# Selected configuration interaction with a rigorous bound on everything left out: 6 electrons in 5 orbitals of ketene

Ketene (C₂H₂O, SMILES C=C=O, with its heavy atoms numbered from the left). It lies in the yz plane. Bond lengths in Å: C1–C2 1.29; C2–O 1.16. We keep 6 electrons in 5 localized RHF/cc-pVDZ orbitals, and freeze the other 16. Filled in the mean field: 1 = px(O), 2 = πy(C2–O), 3 = σ(C1–C2). Empty: 4 = πy*(C2–O), 5 = πx*(C1–C2–O). The exchange integrals (pq|pq) listed below are rounded up, to keep the repulsion positive.

H = Σ h_pq E_pq + ½ Σ (pq|rs) (E_pq E_rs − δ_qr E_ps), where E_pq = a†_p↑ a_q↑ + a†_p↓ a_q↓. It is defined by these rounded integrals, in millihartree, with h_pq = h_qp and (pq|rs) = (qp|rs) = (rs|pq). Any others are zero.
h11 = −3086, h22 = −3078, h33 = −3086, h44 = −2564, h55 = −2246, h15 = −159, h24 = 160
(11|11) = 704, (11|22) = 599, (11|33) = 317, (11|44) = 488, (11|55) = 414, (22|22) = 625, (22|33) = 350, (22|44) = 528, (22|55) = 407, (33|33) = 769, (33|44) = 495, (33|55) = 514, (44|44) = 574, (44|55) = 470, (55|55) = 501
(12|12) = 29, (13|13) = 3, (14|14) = 13, (15|15) = 82, (23|23) = 10, (24|24) = 143, (25|25) = 9, (34|34) = 41, (35|35) = 30, (45|45) = 19
(11|15) = 132, (11|24) = −130, (22|15) = 84, (22|24) = −107, (33|15) = −71, (33|24) = 106, (44|15) = 10, (44|24) = 18, (55|15) = −30, (55|24) = 41
(12|14) = −13, (12|25) = 6, (12|45) = −13, (13|35) = −7, (14|25) = −9, (15|24) = −86, (23|34) = 19, (25|45) = 5

Proved bounds are rounded outwards, and the gaps between them come from the printed numbers. Means, estimates and other approximate numbers below are rounded one at a time, so a list of them can miss its exact total in the last digit, and one that shows as zero may just be small.

Let E be the lowest energy of 6 electrons with total spin 0. Diagonalizing H among a few configurations gives an upper bound, and second-order perturbation theory estimates what the others add. The aim is to turn that estimate into a lower bound, without using any matrix element between two of the others. Write n1 = E_11, T12 = E_12 + E_21 and so on.

## A cheap bound that depends only on the occupations

Let δn = n − (2, 2, 2, 0, 0), and let X_pq be δn_p for p = q and T_pq for p < q. Let W = ½ Σ (pq|rs) X_pq X_rs, summed over p ≤ q and r ≤ s. Then H − W is a one-electron operator, which is h plus the mean field's Hartree potential, less its Hartree energy and the self-interaction ½ Σ (pr|rq) E_pq:
H − W = −11740 − 261.5 δn1 − 338 δn2 − 640.5 δn3 + 63 δn4 + 103.5 δn5 + 80.5 T15 − 63 T24
Completing the square on each T in W leaves a screened repulsion between the δn alone. Rounded, with its diagonal lowered until an exact Cholesky factorization shows that W − W′ is a sum of squares, it is
W′ = 244.5 δn1² + 265.5 δn2² + 344 δn3² + 278 δn4² + 243.5 δn5² + 467 δn1 δn2 + 426 δn1 δn3 + 467 δn1 δn4 + 461 δn1 δn5 + 434 δn2 δn3 + 528 δn2 δn4 + 441 δn2 δn5 + 487 δn3 δn4 + 482 δn3 δn5 + 469 δn4 δn5
Squaring a_p ± a_q and its adjoint shows that ±T_pq is at most n_p + n_q, at most 4 − n_p − n_q, and so at most 2. Bound each T in H − W by the first of these if the mean field puts fewer than two electrons in p and q, by the second if it puts more, and otherwise by 2. Then H ≥ M, where
M = −12027 − 261.5 δn1 − 338 δn2 − 640.5 δn3 + 63 δn4 + 103.5 δn5 + W′

From here on, write the occupations in a row, and measure energies from that of the mean-field determinant 22200, which is −11422. M is −605 there, so it is a poor bound by itself. But it is positive for most occupations, and only five of the 45 ways to occupy the orbitals with this spin have M ≤ 0:
22200: −605, 21210: −188.5, 21201: −95.5, 12210: −225, 12201: −213

## Completing the square on the coupling

Let P project on some chosen occupations, with all their spin couplings, and Q on the rest. Take an energy L below the M of all the rest, and let D = Q (M − L) Q and C = Q H P. Then
H − L = (D + C)† D⁻¹ (D + C) + Q (H − M) Q + [P (H − L) P − C† D⁻¹ C].
The first two terms are nonnegative, so E ≥ L whenever the small matrix in brackets is. That matrix is second-order perturbation theory, with M in its denominators in place of the true energies. In each round below, the matrix in brackets was checked to be positive in exact arithmetic, and the upper bound, which is the lowest eigenvalue of PHP rounded up, was checked too. We stop if the two bounds differ by less than 1 millihartree plus 12% of the upper bound's size. Start with P as the occupations just listed.

## Round 1

P has five states. The upper bound is 0.0, and the highest L that works is −178.4. The lowest eigenvector x of the matrix in brackets has its main weights of about 0.92 on 22200 and 0.06 on 12201.
For the main occupations outside P, the table shows the length v of the part of Hx that has them, the mean energy H̄ of that part, and how much it lowers the energy of x in perturbation theory and in the bound. The table has up to ten of them, those for which its last column is largest.

| occupations | v | H̄ | M | v²/(H̄ − L) | v²/(M − L) |
| --- | --- | --- | --- | --- | --- |
| 22020 | 36.2 | 1959 | 1342 | 0.6 | 0.9 |
| 22002 | 26.4 | 1872 | 1305 | 0.3 | 0.5 |
| 20220 | 158.8 | 1083 | 259 | 20.0 | 57.7 |
| 20202 | 11.6 | 1310 | 550 | 0.1 | 0.2 |
| 12021 | 10.1 | 2185 | 1626 | 0.0 | 0.1 |
| 11211 | 226.1 | 1410 | 231.5 | 32.2 | 124.7 |
| 10221 | 55.1 | 2040 | 707 | 1.4 | 3.4 |
| 02220 | 14.7 | 1038 | 266 | 0.2 | 0.5 |
| 02202 | 135.3 | 1483 | 233 | 11.0 | 44.5 |
| 01212 | 50.2 | 2418 | 705.5 | 1.0 | 2.9 |

Summed over everything outside P, with unrounded values, the energy of x is lowered by about 66.8 in perturbation theory and by 235.2 in the bound.
In the table, the difference is largest for 20220, 11211 and 02202, so move those into P.

## Round 2

P has nine states. The upper bound is −38.3, and the highest L that works is −51.9. The lowest eigenvector x of the matrix in brackets has its main weights of about 0.96 on 22200, 0.02 on 20220 and 0.02 on 11211.

| occupations | v | H̄ | M | v²/(H̄ − L) | v²/(M − L) |
| --- | --- | --- | --- | --- | --- |
| 22020 | 38.5 | 1959 | 1342 | 0.7 | 1.1 |
| 22002 | 28.9 | 1872 | 1305 | 0.4 | 0.6 |
| 20202 | 8.0 | 1310 | 550 | 0.0 | 0.1 |
| 20022 | 3.7 | 2669 | 2069 | 0.0 | 0.0 |
| 12021 | 5.0 | 2185 | 1626 | 0.0 | 0.0 |
| 10221 | 79.1 | 2040 | 707 | 3.0 | 8.2 |
| 02220 | 11.3 | 1038 | 266 | 0.1 | 0.4 |
| 02022 | 3.0 | 2624 | 1964 | 0.0 | 0.0 |
| 01212 | 77.5 | 2418 | 705.5 | 2.4 | 7.9 |
| 00222 | 45.3 | 3210 | 1209 | 0.6 | 1.6 |

Summed over everything outside P, with unrounded values, the energy of x is lowered by about 7.4 in perturbation theory and by 20.0 in the bound.
In the table, the difference is largest for 10221 and 01212, so move those into P.

## Round 3

P has eleven states. The upper bound is −40.5, and the highest L that works is −43.0. The lowest eigenvector x of the matrix in brackets has its main weights of about 0.97 on 22200.

Summed over everything outside P, with unrounded values, the energy of x is lowered by about 1.4 in perturbation theory and by 2.4 in the bound.
The two bounds are now close, so stop here.

## Result

So −11465.0 ≤ E ≤ −11462.5 is proved for this Hamiltonian. The window is 2.5 millihartree wide, against the 40.5 by which the upper bound lies below the mean-field determinant. Diagonalizing in floating point gives E ≈ −11464.0, which isn't part of the proof.

# The same method for 6 electrons in 5 orbitals of ketene with its C1–C2 bond stretched to 1.80 Å

Ketene (C₂H₂O, SMILES C=C=O, with its heavy atoms numbered from the left), with its C1–C2 bond stretched from 1.29 to 1.80 Å. It lies in the yz plane. Bond lengths in Å: C2–O 1.16. We keep 6 electrons in 5 localized RHF/cc-pVDZ orbitals, and freeze the other 16. Filled in the mean field: 1 = πx(C2–O), 2 = πy(C2–O), 3 = σ(C1–C2). Empty: 4 = πy*(C2–O), 5 = πx*(C1–C2–O). The exchange integrals (pq|pq) listed below are rounded up, to keep the repulsion positive.

H = Σ h_pq E_pq + ½ Σ (pq|rs) (E_pq E_rs − δ_qr E_ps), where E_pq = a†_p↑ a_q↑ + a†_p↓ a_q↓. It is defined by these rounded integrals, in units of 10 millihartree, with h_pq = h_qp and (pq|rs) = (qp|rs) = (rs|pq). Any others are zero.
h11 = −313, h22 = −311, h33 = −268, h44 = −261, h55 = −241, h15 = −14, h24 = 15
(11|11) = 67, (11|22) = 59, (11|33) = 33, (11|44) = 49, (11|55) = 47, (22|22) = 64, (22|33) = 34, (22|44) = 53, (22|55) = 44, (33|33) = 63, (33|44) = 48, (33|55) = 47, (44|44) = 57, (44|55) = 49, (55|55) = 50
(12|12) = 3, (13|13) = 1, (14|14) = 2, (15|15) = 12, (23|23) = 2, (24|24) = 15, (25|25) = 2, (34|34) = 6, (35|35) = 5, (45|45) = 3
(11|15) = 12, (11|24) = −11, (22|15) = 9, (22|24) = −11, (33|15) = −8, (33|24) = 10, (44|24) = 2, (55|15) = −3, (55|24) = 3
(12|14) = −1, (12|25) = 1, (12|45) = −2, (13|35) = −2, (14|25) = −1, (15|24) = −10, (23|34) = 3

Let E be the lowest energy of 6 electrons with total spin 0.

## A cheap bound that depends only on the occupations

Let δn = n − (2, 2, 2, 0, 0), and let X_pq be δn_p for p = q and T_pq for p < q. Let W = ½ Σ (pq|rs) X_pq X_rs, summed over p ≤ q and r ≤ s. Then H − W is a one-electron operator, which is h plus the mean field's Hartree potential, less its Hartree energy and the self-interaction ½ Σ (pr|rq) E_pq:
H − W = −1140 − 37.5 δn1 − 40 δn2 − 46.5 δn3 − 2.5 δn4 − δn5 + 8 T15 − 5.5 T24
Completing the square on each T in W leaves a screened repulsion between the δn alone. Rounded, with its diagonal lowered until an exact Cholesky factorization shows that W − W′ is a sum of squares, it is
W′ = 27 δn1² + 27 δn2² + 27.5 δn3² + 27.5 δn4² + 24 δn5² + 49 δn1 δn2 + 42 δn1 δn3 + 49 δn1 δn4 + 50 δn1 δn5 + 42 δn2 δn3 + 54 δn2 δn4 + 47 δn2 δn5 + 47 δn3 δn4 + 45 δn3 δn5 + 49 δn4 δn5
Squaring a_p ± a_q and its adjoint shows that ±T_pq is at most n_p + n_q, at most 4 − n_p − n_q, and so at most 2. Bound each T in H − W by the first of these if the mean field puts fewer than two electrons in p and q, by the second if it puts more, and otherwise by 2. Then H ≥ M, where
M = −1167 − 37.5 δn1 − 40 δn2 − 46.5 δn3 − 2.5 δn4 − δn5 + W′

From here on, write the occupations in a row, and measure energies from that of the mean-field determinant 22200, which is −1098. M is −69 there, so it is a poor bound by itself. But it is positive for most occupations, and only seven of the 45 ways to occupy the orbitals with this spin have M ≤ 0:
22200: −69, 22110: −17, 22101: −17, 21210: −31, 21201: −26, 12210: −28.5, 12201: −31.5

## Completing the square on the coupling

In each round below, the matrix in brackets was checked to be positive in exact arithmetic, and the upper bound, which is the lowest eigenvalue of PHP rounded up, was checked too. Start with P as the occupations just listed.

## Round 1

P has seven states. The upper bound is −0.03, and the highest L that works is −28.25. The lowest eigenvector x of the matrix in brackets has its main weights of about 0.90 on 22200, 0.02 on 21210 and 0.07 on 12201.

| occupations | v | H̄ | M | v²/(H̄ − L) | v²/(M − L) |
| --- | --- | --- | --- | --- | --- |
| 22020 | 5.03 | 120.0 | 51 | 0.17 | 0.32 |
| 22002 | 3.98 | 115.0 | 48 | 0.11 | 0.21 |
| 20220 | 17.12 | 103.0 | 8 | 2.23 | 8.09 |
| 20202 | 2.28 | 106.0 | 25 | 0.04 | 0.10 |
| 12021 | 1.64 | 154.0 | 82.5 | 0.01 | 0.02 |
| 11211 | 25.00 | 132.0 | 8.5 | 3.90 | 17.01 |
| 10221 | 7.07 | 190.0 | 49.5 | 0.23 | 0.64 |
| 02220 | 2.12 | 96.0 | 23 | 0.04 | 0.09 |
| 02202 | 16.79 | 117.0 | 8 | 1.94 | 7.78 |
| 01212 | 7.06 | 204.0 | 50 | 0.21 | 0.64 |

Summed over everything outside P, with unrounded values, the energy of x is lowered by about 8.89 in perturbation theory and by 34.88 in the bound.
In the table, the difference is largest for 20220, 11211 and 02202, so move those into P.

## Round 2

P has eleven states. The upper bound is −5.47, and the highest L that works is −8.99. The lowest eigenvector x of the matrix in brackets has its main weights of about 0.92 on 22200, 0.02 on 20220, 0.04 on 11211 and 0.02 on 02202.

| occupations | v | H̄ | M | v²/(H̄ − L) | v²/(M − L) |
| --- | --- | --- | --- | --- | --- |
| 22020 | 5.62 | 120.0 | 51 | 0.24 | 0.53 |
| 22002 | 4.59 | 115.0 | 48 | 0.17 | 0.37 |
| 20202 | 1.81 | 106.0 | 25 | 0.03 | 0.10 |
| 20022 | 0.66 | 188.0 | 113 | 0.00 | 0.00 |
| 12021 | 1.02 | 154.0 | 82.5 | 0.01 | 0.01 |
| 10221 | 10.61 | 190.0 | 49.5 | 0.57 | 1.92 |
| 02220 | 1.73 | 96.0 | 23 | 0.03 | 0.09 |
| 02022 | 0.79 | 187.0 | 116 | 0.00 | 0.00 |
| 01212 | 11.17 | 204.0 | 50 | 0.59 | 2.12 |
| 00222 | 7.41 | 276.0 | 93 | 0.19 | 0.54 |

Summed over everything outside P, with unrounded values, the energy of x is lowered by about 1.83 in perturbation theory and by 5.68 in the bound.
In the table, the difference is largest for 10221, 01212 and 00222, so move those into P.

## Round 3

P has 14 states. The upper bound is −5.80, and the highest L that works is −6.95. The lowest eigenvector x of the matrix in brackets has its main weights of about 0.95 on 22200 and 0.02 on 11211.

| occupations | v | H̄ | M | v²/(H̄ − L) | v²/(M − L) |
| --- | --- | --- | --- | --- | --- |
| 22020 | 5.54 | 120.0 | 51 | 0.24 | 0.53 |
| 22002 | 4.60 | 115.0 | 48 | 0.17 | 0.39 |
| 21012 | 0.50 | 159.0 | 80 | 0.00 | 0.00 |
| 20202 | 1.86 | 106.0 | 25 | 0.03 | 0.11 |
| 20022 | 0.65 | 188.0 | 113 | 0.00 | 0.00 |
| 12021 | 1.03 | 154.0 | 82.5 | 0.01 | 0.01 |
| 02220 | 1.78 | 96.0 | 23 | 0.03 | 0.11 |
| 02022 | 0.63 | 187.0 | 116 | 0.00 | 0.00 |

Summed over everything outside P, with unrounded values, the energy of x is lowered by about 0.49 in perturbation theory and by 1.15 in the bound.
In the table, the difference is largest for 22020, 22002, 20202 and 02220, so move those into P.

## Round 4

P has 18 states. The upper bound is −6.26, and the highest L that works is −6.36. The lowest eigenvector x of the matrix in brackets has its main weights of about 0.95 on 22200 and 0.02 on 11211.

Summed over everything outside P, with unrounded values, the energy of x is lowered by about 0.05 in perturbation theory and by 0.09 in the bound.
The two bounds are now close, so stop here.

## Result

So −1104.36 ≤ E ≤ −1104.26 is proved for this Hamiltonian. The window is 0.10 wide (about 1.0 millihartree), against the 6.26 by which the upper bound lies below the mean-field determinant. Diagonalizing in floating point gives E ≈ −1104.32, which isn't part of the proof.

# The same method for two C–O π bonds and one lone pair of ketene with its C1–C2 bond stretched to 3.20 Å

Ketene (C₂H₂O, SMILES C=C=O, with its heavy atoms numbered from the left), with its C1–C2 bond stretched from 1.29 to 3.20 Å. It lies in the yz plane. Bond lengths in Å: C2–O 1.16. We keep 6 electrons in 5 localized RHF/cc-pVDZ orbitals, and freeze the other 16. Filled in the mean field: 1 = πx(C2–O), 2 = πy(C2–O), 3 = sp(C2). Empty: 4 = πy*(C2–O), 5 = πx*(C2–O). The exchange integrals (pq|pq) listed below are rounded up, to keep the repulsion positive.

H = Σ h_pq E_pq + ½ Σ (pq|rs) (E_pq E_rs − δ_qr E_ps), where E_pq = a†_p↑ a_q↑ + a†_p↓ a_q↓. It is defined by these rounded integrals, in units of 10 millihartree, with h_pq = h_qp and (pq|rs) = (qp|rs) = (rs|pq). Any others are zero.
h11 = −314, h22 = −314, h33 = −268, h44 = −263, h55 = −262, h15 = 13, h24 = 13
(11|11) = 65, (11|22) = 59, (11|33) = 37, (11|44) = 48, (11|55) = 52, (22|22) = 64, (22|33) = 37, (22|44) = 52, (22|55) = 48, (33|33) = 64, (33|44) = 52, (33|55) = 52, (44|44) = 57, (44|55) = 52, (55|55) = 57
(12|12) = 3, (13|13) = 2, (14|14) = 2, (15|15) = 14, (23|23) = 2, (24|24) = 14, (25|25) = 2, (34|34) = 8, (35|35) = 8, (45|45) = 3
(11|15) = −11, (11|24) = −10, (22|15) = −10, (22|24) = −11, (33|15) = 10, (33|24) = 10, (44|15) = 2, (44|24) = 3, (55|15) = 3, (55|24) = 2
(12|14) = −1, (12|25) = −1, (12|45) = 2, (13|35) = 3, (14|25) = 1, (15|24) = 11, (23|34) = 3

Let E be the lowest energy of 6 electrons with total spin 0.

## A cheap bound that depends only on the occupations

Let δn = n − (2, 2, 2, 0, 0), and let X_pq be δn_p for p = q and T_pq for p < q. Let W = ½ Σ (pq|rs) X_pq X_rs, summed over p ≤ q and r ≤ s. Then H − W is a one-electron operator, which is h plus the mean field's Hartree potential, less its Hartree energy and the self-interaction ½ Σ (pr|rq) E_pq:
H − W = −1129 − 35 δn1 − 36.5 δn2 − 34 δn3 − δn4 − 6 T15 − 6 T24
Completing the square on each T in W leaves a screened repulsion between the δn alone. Rounded, with its diagonal lowered until an exact Cholesky factorization shows that W − W′ is a sum of squares, it is
W′ = 27.5 δn1² + 27 δn2² + 27.5 δn3² + 27.5 δn4² + 27.5 δn5² + 50 δn1 δn2 + 45 δn1 δn3 + 50 δn1 δn4 + 54 δn1 δn5 + 45 δn2 δn3 + 54 δn2 δn4 + 50 δn2 δn5 + 50 δn3 δn4 + 50 δn3 δn5 + 52 δn4 δn5
Squaring a_p ± a_q and its adjoint shows that ±T_pq is at most n_p + n_q, at most 4 − n_p − n_q, and so at most 2. Bound each T in H − W by the first of these if the mean field puts fewer than two electrons in p and q, by the second if it puts more, and otherwise by 2. Then H ≥ M, where
M = −1153 − 35 δn1 − 36.5 δn2 − 34 δn3 − δn4 + W′

From here on, write the occupations in a row, and measure energies from that of the mean-field determinant 22200, which is −1081. M is −72 there, so it is a poor bound by itself. But it is positive for most occupations, and only eleven of the 45 ways to occupy the orbitals with this spin have M ≤ 0:
22200: −72, 22110: −34, 22101: −33, 21210: −36, 21201: −31, 21120: −2, 21111: 0, 12210: −33, 12201: −36, 12111: −1, 12102: −1

## Completing the square on the coupling

In each round below, the matrix in brackets was checked to be positive in exact arithmetic, and the upper bound, which is the lowest eigenvalue of PHP rounded up, was checked too. Start with P as the occupations just listed.

## Round 1

P has 13 states. The upper bound is 0.00, and the highest L that works is −34.22. The lowest eigenvector x of the matrix in brackets has its main weights of about 0.89 on 22200, 0.06 on 21210 and 0.05 on 12201.

| occupations | v | H̄ | M | v²/(H̄ − L) | v²/(M − L) |
| --- | --- | --- | --- | --- | --- |
| 22020 | 6.55 | 83.0 | 14 | 0.37 | 0.89 |
| 22002 | 6.57 | 85.0 | 16 | 0.36 | 0.86 |
| 21012 | 1.89 | 124.0 | 46 | 0.02 | 0.04 |
| 20220 | 17.88 | 101.0 | 1 | 2.36 | 9.08 |
| 20202 | 2.21 | 95.0 | 19 | 0.04 | 0.09 |
| 11211 | 27.51 | 126.0 | 2 | 4.72 | 20.89 |
| 10221 | 8.19 | 185.0 | 41 | 0.31 | 0.89 |
| 02220 | 2.22 | 92.0 | 16 | 0.04 | 0.10 |
| 02202 | 17.79 | 102.0 | 2 | 2.32 | 8.74 |
| 01212 | 8.16 | 186.0 | 42 | 0.30 | 0.87 |

Summed over everything outside P, with unrounded values, the energy of x is lowered by about 10.87 in perturbation theory and by 42.50 in the bound.
In the table, the difference is largest for 20220, 11211 and 02202, so move those into P.

## Round 2

P has 17 states. The upper bound is −6.16, and the highest L that works is −14.34. The lowest eigenvector x of the matrix in brackets has its main weights of about 0.89 on 22200, 0.02 on 20220, 0.06 on 11211 and 0.02 on 02202.

| occupations | v | H̄ | M | v²/(H̄ − L) | v²/(M − L) |
| --- | --- | --- | --- | --- | --- |
| 22020 | 7.43 | 83.0 | 14 | 0.57 | 1.95 |
| 22002 | 7.43 | 85.0 | 16 | 0.56 | 1.82 |
| 20202 | 1.73 | 95.0 | 19 | 0.03 | 0.09 |
| 20022 | 1.18 | 152.0 | 77 | 0.01 | 0.02 |
| 12021 | 0.75 | 122.0 | 44 | 0.00 | 0.01 |
| 10221 | 14.90 | 185.0 | 41 | 1.11 | 4.01 |
| 02220 | 1.73 | 92.0 | 16 | 0.03 | 0.10 |
| 02022 | 1.16 | 151.0 | 76 | 0.01 | 0.01 |
| 01212 | 14.81 | 186.0 | 42 | 1.09 | 3.89 |
| 00222 | 9.28 | 259.0 | 83 | 0.32 | 0.88 |

Summed over everything outside P, with unrounded values, the energy of x is lowered by about 3.73 in perturbation theory and by 12.79 in the bound.
In the table, the difference is largest for 22020, 22002, 10221 and 01212, so move those into P.

## Round 3

P has 21 states. The upper bound is −7.78, and the highest L that works is −8.47. The lowest eigenvector x of the matrix in brackets has its main weights of about 0.93 on 22200 and 0.02 on 11211.

Summed over everything outside P, with unrounded values, the energy of x is lowered by about 0.29 in perturbation theory and by 0.77 in the bound.
The two bounds are now close, so stop here.

## Result

So −1089.47 ≤ E ≤ −1088.78 is proved for this Hamiltonian. The window is 0.69 wide (about 6.9 millihartree), against the 7.78 by which the upper bound lies below the mean-field determinant. Diagonalizing in floating point gives E ≈ −1089.03, which isn't part of the proof.